Anticommuting sets for six Majorana fermions with eight couplings

The γᵢ are Hermitian, with γᵢγⱼ + γⱼγᵢ = 2δᵢⱼ, and act on 8 states, of both fermion parities. A string is a Hermitian product such as iγ₁γ₂, and squares to 1. Enclose the lowest eigenvalue E₀ of
  (a) H = −3iγ₄γ₅ + 3γ₁γ₂γ₃γ₅ + 3γ₁γ₂γ₃γ₆ − 2γ₁γ₂γ₅γ₆ + 3γ₁γ₃γ₅γ₆ − 2γ₁γ₄γ₅γ₆ − 3γ₂γ₃γ₅γ₆ − 2γ₃γ₄γ₅γ₆
  (b) H = −iγ₄γ₅ + γ₁γ₂γ₃γ₅ + γ₁γ₂γ₃γ₆ + γ₁γ₂γ₅γ₆ + γ₁γ₃γ₅γ₆ − γ₁γ₄γ₅γ₆ + γ₂γ₃γ₅γ₆ − γ₃γ₄γ₅γ₆

Bounds are rounded outwards (lower ones down, upper ones up). Percentages come from the rounded numbers as printed.

(a) Giving each term its own lowest eigenvalue, E₀ ≥ −21. These terms anticommute:
  iγ₄γ₅ with γ₁γ₂γ₃γ₅, γ₁γ₂γ₅γ₆, γ₁γ₃γ₅γ₆, γ₂γ₃γ₅γ₆
  γ₁γ₂γ₃γ₅ with γ₁γ₂γ₃γ₆, γ₁γ₂γ₅γ₆, γ₁γ₃γ₅γ₆, γ₂γ₃γ₅γ₆
  γ₁γ₂γ₃γ₆ with γ₁γ₂γ₅γ₆, γ₁γ₃γ₅γ₆, γ₂γ₃γ₅γ₆
  γ₁γ₂γ₅γ₆ with γ₁γ₃γ₅γ₆, γ₁γ₄γ₅γ₆, γ₂γ₃γ₅γ₆
  γ₁γ₃γ₅γ₆ with γ₁γ₄γ₅γ₆, γ₂γ₃γ₅γ₆, γ₃γ₄γ₅γ₆
  γ₁γ₄γ₅γ₆ with γ₃γ₄γ₅γ₆
  γ₂γ₃γ₅γ₆ with γ₃γ₄γ₅γ₆
A sum Σ aP of mutually anticommuting strings squares to Σ a², so it is at least −√(Σ a²). Splitting the terms into such groups,
  3γ₁γ₂γ₃γ₅ − 3iγ₄γ₅ − 2γ₁γ₂γ₅γ₆ + 3γ₁γ₃γ₅γ₆ − 3γ₂γ₃γ₅γ₆ ≥ −√(9 + 9 + 4 + 9 + 9) = −2√10
  −2γ₁γ₄γ₅γ₆ − 2γ₃γ₄γ₅γ₆ ≥ −√(4 + 4) = −2√2
  3γ₁γ₂γ₃γ₆ ≥ −3
and E₀ ≥ −3 − 2√2 − 2√10 ≥ −12.1530.

Putting a = ⟨P⟩ gives Σ⟨P⟩² ≤ 1 on any such set. These inequalities can be added with weights, even where the sets overlap. The weighted sets
  4 × {γ₁γ₂γ₃γ₅, γ₁γ₂γ₃γ₆, γ₁γ₂γ₅γ₆, γ₁γ₃γ₅γ₆, γ₂γ₃γ₅γ₆}
  4 × {iγ₄γ₅, γ₁γ₂γ₃γ₅, γ₁γ₂γ₅γ₆, γ₁γ₃γ₅γ₆, γ₂γ₃γ₅γ₆}
  3 × {γ₁γ₃γ₅γ₆, γ₁γ₄γ₅γ₆, γ₃γ₄γ₅γ₆}
add up to 4⟨iγ₄γ₅⟩² + 8⟨γ₁γ₂γ₃γ₅⟩² + 4⟨γ₁γ₂γ₃γ₆⟩² + 8⟨γ₁γ₂γ₅γ₆⟩² + 11⟨γ₁γ₃γ₅γ₆⟩² + 3⟨γ₁γ₄γ₅γ₆⟩² + 8⟨γ₂γ₃γ₅γ₆⟩² + 3⟨γ₃γ₄γ₅γ₆⟩² ≤ 11. By Cauchy–Schwarz, with each squared coupling divided by its coefficient in that sum,
  ⟨H⟩² ≤ 11·(9/4 + 9/8 + 9/4 + 4/8 + 9/11 + 4/3 + 9/8 + 4/3) = 1417/12,
so E₀ ≥ −10.8667.

For an upper bound, start from the state with iγ₂γ₃ = iγ₁γ₆ = −1, iγ₄γ₅ = 1. With c = cos θ and s = sin θ, U = exp(iθG/2) has U†PU = cP + i·sPG if P anticommutes with G. Apply U in turn for
  G = iγ₁γ₃, c₁ = 21/29, s₁ = 20/29
  G = iγ₃γ₄, c₂ = 15/17, s₂ = 8/17
  G = iγ₁γ₅, c₃ = 12/13, s₃ = −5/13
  G = iγ₃γ₅, c₄ = 12/13, s₄ = −5/13
Only products of the fixed strings have nonzero means in the starting state, so ⟨iγ₄γ₅⟩ = c₂c₃c₄ = 2160/2873, ⟨γ₁γ₂γ₃γ₅⟩ = −s₁s₂ = −160/493, ⟨γ₁γ₂γ₃γ₆⟩ = −c₂c₃c₄ = −2160/2873, ⟨γ₁γ₂γ₅γ₆⟩ = −c₂c₃s₄ = 900/2873, ⟨γ₁γ₃γ₅γ₆⟩ = −c₁s₂ = −168/493, ⟨γ₁γ₄γ₅γ₆⟩ = c₁c₂c₄ + s₁s₃s₄ = 57640/83317, ⟨γ₂γ₃γ₅γ₆⟩ = −c₂s₃ = 75/221, ⟨γ₃γ₄γ₅γ₆⟩ = s₁c₃ = 240/377. This gives ⟨H⟩ = −3·(2160/2873) + 3·(−160/493) + 3·(−2160/2873) − 2·(900/2873) + 3·(−168/493) − 2·(57640/83317) − 3·(75/221) − 2·(240/377) ≤ −10.8083.

Hence −10.8667 ≤ E₀ ≤ −10.8083, a gap of 0.54% of the trial energy's depth below the spectrum's mean (at 0). Numerically (uncertified) E₀ ≈ −10.8580, so the upper bound has 85% of the slack. In the numerical ground state the sets have Σ⟨P⟩² ≈ 1.00, 1.00, 1.00. Equality in the bound would need, among other things, ⟨γ₂γ₃γ₅γ₆⟩ ≈ 0.38 and ⟨γ₃γ₄γ₅γ₆⟩ ≈ 0.67, where that state has 0.36 and 0.66.

(b) Term by term, E₀ ≥ −8. Grouping the terms,
  γ₁γ₂γ₃γ₅ − iγ₄γ₅ + γ₁γ₂γ₅γ₆ + γ₁γ₃γ₅γ₆ + γ₂γ₃γ₅γ₆ ≥ −√(1 + 1 + 1 + 1 + 1) = −√5
  −γ₁γ₄γ₅γ₆ − γ₃γ₄γ₅γ₆ ≥ −√(1 + 1) = −√2
  γ₁γ₂γ₃γ₆ ≥ −1
and E₀ ≥ −1 − √2 − √5 ≥ −4.6503.

The weighted sets
  1 × {γ₁γ₂γ₃γ₅, γ₁γ₂γ₃γ₆, γ₁γ₂γ₅γ₆, γ₁γ₃γ₅γ₆, γ₂γ₃γ₅γ₆}
  1 × {iγ₄γ₅, γ₁γ₂γ₃γ₅, γ₁γ₂γ₅γ₆, γ₁γ₃γ₅γ₆, γ₂γ₃γ₅γ₆}
  1 × {γ₁γ₃γ₅γ₆, γ₁γ₄γ₅γ₆, γ₃γ₄γ₅γ₆}
add up to ⟨iγ₄γ₅⟩² + 2⟨γ₁γ₂γ₃γ₅⟩² + ⟨γ₁γ₂γ₃γ₆⟩² + 2⟨γ₁γ₂γ₅γ₆⟩² + 3⟨γ₁γ₃γ₅γ₆⟩² + ⟨γ₁γ₄γ₅γ₆⟩² + 2⟨γ₂γ₃γ₅γ₆⟩² + ⟨γ₃γ₄γ₅γ₆⟩² ≤ 3. By Cauchy–Schwarz,
  ⟨H⟩² ≤ 3·(1 + 1/2 + 1 + 1/2 + 1/3 + 1 + 1/2 + 1) = 35/2,
so E₀ ≥ −√70/2 ≥ −4.1834.

For an upper bound, start from the state with iγ₂γ₃ = iγ₁γ₆ = −1, iγ₄γ₅ = 1. Apply U in turn for
  G = iγ₁γ₃, c₁ = 21/29, s₁ = 20/29
  G = iγ₃γ₄, c₂ = 15/17, s₂ = 8/17
  G = iγ₃γ₅, c₃ = 12/13, s₃ = 5/13
  G = iγ₁γ₅, c₄ = 12/13, s₄ = 5/13
Then ⟨iγ₄γ₅⟩ = c₂c₃c₄ = 2160/2873, ⟨γ₁γ₂γ₃γ₅⟩ = −s₁s₂ = −160/493, ⟨γ₁γ₂γ₃γ₆⟩ = −c₂c₃c₄ = −2160/2873, ⟨γ₁γ₂γ₅γ₆⟩ = −c₂s₃ = −75/221, ⟨γ₁γ₃γ₅γ₆⟩ = −c₁s₂ = −168/493, ⟨γ₁γ₄γ₅γ₆⟩ = c₁c₂c₃ = 3780/6409, ⟨γ₂γ₃γ₅γ₆⟩ = −c₂c₃s₄ = −900/2873, ⟨γ₃γ₄γ₅γ₆⟩ = s₁c₄ + c₁c₂s₃s₄ = 60915/83317. This gives ⟨H⟩ = −2160/2873 − 160/493 − 2160/2873 − 75/221 − 168/493 − 3780/6409 − 900/2873 − 60915/83317 ≤ −4.1425.

Hence −4.1834 ≤ E₀ ≤ −4.1425, a gap of 0.99% of the trial energy's depth below the spectrum's mean (at 0). Numerically E₀ ≈ −4.1813, so the upper bound has 95% of the slack. In the ground state the sets have Σ⟨P⟩² ≈ 1.00, 1.00, 1.00. Equality in the bound would need, among other things, ⟨γ₁γ₄γ₅γ₆⟩ ≈ 0.72 and ⟨γ₃γ₄γ₅γ₆⟩ ≈ 0.72, where that state has 0.69 and 0.69.